Saturation field of competing exchange on a bond-depleted body-centred cubic lattice, J = (1, −1, 1)

Spins 1/2 sit on an infinite body-centred cubic lattice with 3/8 of its bonds removed. Its 3D cell has four sites (A1, A2, B1, B2), and A2(0,1,0) is A2 shifted by (0,1,0) cells. Each cell's ten bonds form three symmetry classes:
class 1, J₁ = 1: A1–A2, A1–A2(0,1,0) (making chains)
class 2, J₂ = −1: A1–B1(0,1,1), A1–B2(1,0,−1), A2–B1, A2–B2 (making chains)
class 3, J₃ = 1: A1–B1(−1,1,1), A1–B2(0,0,−1), A2–B1(1,0,0), A2–B2(1,0,0) (making chains)
H = Σ J Sᵢ·Sⱼ − h Σ Sᶻᵢ counts each bond once, with ħ = 1. Bound h*, the least h at which the fully polarized state is a ground state.

Bounds are rounded outwards (lower ones down, upper ones up). Gaps come from the printed bounds.

Let p₁, p₂, p₃ average the singlet projector Π = 1/4 − S·S by class, and n average ν = 1/2 − Sᶻ. A cell's energy exceeds the polarized state's by −2p₁ + 4p₂ − 4p₃ + 4hn. Since 0 ≤ Πᵢⱼ ≤ νᵢ + νⱼ, and the antiferromagnetic couplings sum to 4 at A1 and 2 at B1, h* ≤ 4.

Give a magnon, or one flipped spin, the amplitudes u = 4, −4, 0, −3 on A1, A2, B1, B2, changing sign with each step along the first axis. A bond's Π is then (Δu)²/2, and by class Σ(Δu)² is 2 × 8² = 128, 2 × 1² + 2 × 4² = 34 and 2 × 4² + 2 × 7² = 130. So h* ≥ (128 − 34 + 130)/(2 × 41) = 112/41 > 2.731.

This optimized state lies below the polarized one for h under its entry, by interval arithmetic.
state | h* ≥
one magnon, with Bloch phases (155°, 0°, 77°) per cell | 2.949
A search for compact bound states of two, three or four magnons found none that beats one magnon.

Spread the coefficients of −2p₁ + 4p₂ − 4p₃ + 4hn over a cluster to make an operator W, perhaps with added terms whose weights cancel over equivalent places. If W ≥ 0, then summing its symmetry copies shows that no state lies below the polarized one, so h* ≤ h. Here is one of 34 clusters tried with tuned weights, the best trade-off of bound and simplicity in its size range:
I, a hexagon with one of its 19 neighbours: A1, A2, B1, A1(0,−1,−1), A2(0,0,−1), B2(0,0,−1), B2(1,0,−1)
The table has the best h at which a search by Newton's method certified each, to 0.001, with the number of free weights in brackets.
cluster | sites | equal weights | tuned weights | added pair terms | added three-site terms | gap relative to 2.949 | seconds
I | 7 | 4.197 | 2.964 (3) | 2.950 (7) | 2.950 (15) | 0.034% | 2

At h = 2.97, number the sites of I from 1 to 7 and share out these weights evenly:
Π, class 1, total −2: −2 over 1–2, 4–5
Π, class 2, total 4: 1.4 over 1–7, 5–6; 2.6 over 2–3, 3–4
Π, class 3, total −4: −4 over 1–6, 5–7
ν, A sites, total 5.94: 4.74 over 1, 5; 1.2 over 2, 4
ν, B sites, total 5.94: 0.5 over 3; 5.44 over 6, 7
With 1 to 6 flipped spins, W's lowest levels are 0.0033, 0.0068, 0.33, 1.3, 2.5, 7.1, and no other sector of flipped spins goes below the least of them. Interval Cholesky factorization proves W ≥ 0.0033 outside the polarized state, where it vanishes, so h* ≤ 2.97. The table's 2.964 comes from a separate certificate at that h, with the weights tuned to seven decimals.

The best upper bound is the table's entry for I with added pair terms, whose certificate isn't printed. So 2.949 ≤ h* ≤ 2.950. The two sides are only 0.001 apart.